Hydrogen at the focus of a hard half spheroid

Let r₁ and r₂ be the distances from z = −3 and z = 3 on the axis. An electron is kept to r₁ + r₂ < 30 and z > 0, with ψ = 0 on the boundary and H = −½∇² − 1/r₂, in atomic units. Enclose E, the lowest level with L_z = 2, in the 3D continuum.

Bounds are rounded outwards (lower ones down, upper ones up), as are the least and greatest ratios before they are added. Gaps come from the printed numbers.

Removing the wall gives E ≥ −1/18. The ball of radius 3 about the nucleus fits inside, so a local-energy bound in it gives E ≤ 1.293. The ball of radius 15 contains the cavity, so a local-energy bound in it gives E ≥ −0.04665.

With ξ, η = (r₁ ± r₂)/6 and ψ = (x + iy)² f(ξ)g(η), 2r₁r₂(H − ε)ψ/ψ = α(ξ) + β(η), where
  αf = (1 − ξ²)f″ − 6ξf′ − (18εξ² + 6ξ)f,
  βg = (η² − 1)g″ + 6ηg′ + (18εη² − 6η)g.
For positive f and g that vanish at the wall, min α + min β ≥ 0 proves E ≥ ε, and max α + max β ≤ 0 proves E ≤ ε, since (H − ε)ψ/ψ then has one sign (Barta). Put ξ = 1 + 4t in f and η = 1 − t in g, with derivatives in t from now on. When a quotient's numerator and denominator are expanded in t^j(1 − t)^(n − j), it is a weighted mean of the ratios of their coefficients.

At ε = −0.03:
  αf = −(½t + t²)f″ − (1.5 + 6t)f′ − (5.46 + 19.68t − 8.64t²)f, and a finite α needs f″(1) = −5f′(1),
  f = (1 − t)(19 − 36t + 27t² − 9t³ + t⁴) = 19 − 55t + 63t² − 36t³ + 10t⁴ − t⁵,
  α = (−21.24 − 16.86t + 273.72t² − 500.76t³ + 354.94t⁴ − 97.44t⁵ + 8.64t⁶)/(19 − 36t + 27t² − 9t³ + t⁴),
  with ratios −21.24/19 ≈ −1.118, −144.3/78 ≈ −1.850, −129.18/132 ≈ −0.979, 0.72/119 ≈ 0.006, 7.78/61 ≈ 0.128, −6.7/17 ≈ −0.394, 1/2 ≈ 0.500.
  βg = −(2t − t²)g″ − (6 − 6t)g′ − (6.54 − 7.08t + 0.54t²)g, and a finite β needs g″(1) = 0,
  g = (1 − t)(4 − 2t + t²) = 4 − 6t + 3t² − t³,
  β = (9.84 − 6.6t + 1.14t² + 8.16t³ − 0.54t⁴)/(4 − 2t + t²),
  with ratios 9.84/4 ≈ 2.460, 32.76/14 ≈ 2.340, 40.38/19 ≈ 2.125, 30/12 ≈ 2.500, 12/3 ≈ 4.000.
Since −1.85 + 2.12 > 0, E ≥ −0.03.

At ε = 0:
  αf = −(½t + t²)f″ − (1.5 + 6t)f′ − (6 + 24t)f,
  f = (1 − t)(9 − 5t − 8t² + 8t³ − 2t⁴) = 9 − 14t − 3t² + 16t³ − 10t⁴ + 2t⁵,
  α = (−33 − 69t + 207t² − 81t³ − 80t⁴ + 48t⁵)/(9 − 5t − 8t² + 8t³ − 2t⁴),
  with ratios −33/9 ≈ −3.667, −234/40 ≈ −5.850, −399/62 ≈ −6.435, −204/44 ≈ −4.636, −62/15 ≈ −4.133, −8/2 ≈ −4.000.
  βg = −(2t − t²)g″ − (6 − 6t)g′ − (6 − 6t)g,
  g = (1 − t)(4 − t − t² + t³) = 4 − 5t + 2t³ − t⁴,
  β = (6 + 30t − 60t² + 24t³ + 6t⁴)/(4 − t − t² + t³),
  with ratios 6/4 ≈ 1.500, 54/15 ≈ 3.600, 66/20 ≈ 3.300, 18/12 ≈ 1.500, 6/3 ≈ 2.000.
Since −3.66 + 3.60 < 0, E ≤ 0.

Polynomials fitted to flatten α and β do better, and are checked exactly. Numerical solutions guide the fits and each ε. The ranges are taken at ε ≈ E, and gaps are relative to the free level's binding 1/18. Degrees 2 and 3 gave no enclosure.
degree | range of α | range of β | lower | upper | relative gap | seconds
4 | 0.94 | 0.48 | −0.021 | 0.002 | 0.41 | 0.2
6 | 0.26 | 0.028 | −0.0191 | −0.0169 | 0.040 | 0.1
8 | 0.020 | 0.0015 | −0.01815 | −0.01797 | 0.0032 | 0.1
11 | 4.6e-4 | 1.5e-5 | −0.0180649 | −0.0180612 | 6.7e-5 | 0.2
15 | 3.5e-6 | 2.8e-8 | −0.018063084 | −0.018063057 | 4.9e-7 | 0.2
α and β approach the separation constants −2.535 and 2.535 (uncertified).

Varying the wall's ξ:
wall's ξ | lower | upper
3.8 | 0.022677 | 0.022678
5 | −0.018064 | −0.018063
6.6 | −0.034314 | −0.034312
8.2 | −0.038853 | −0.038848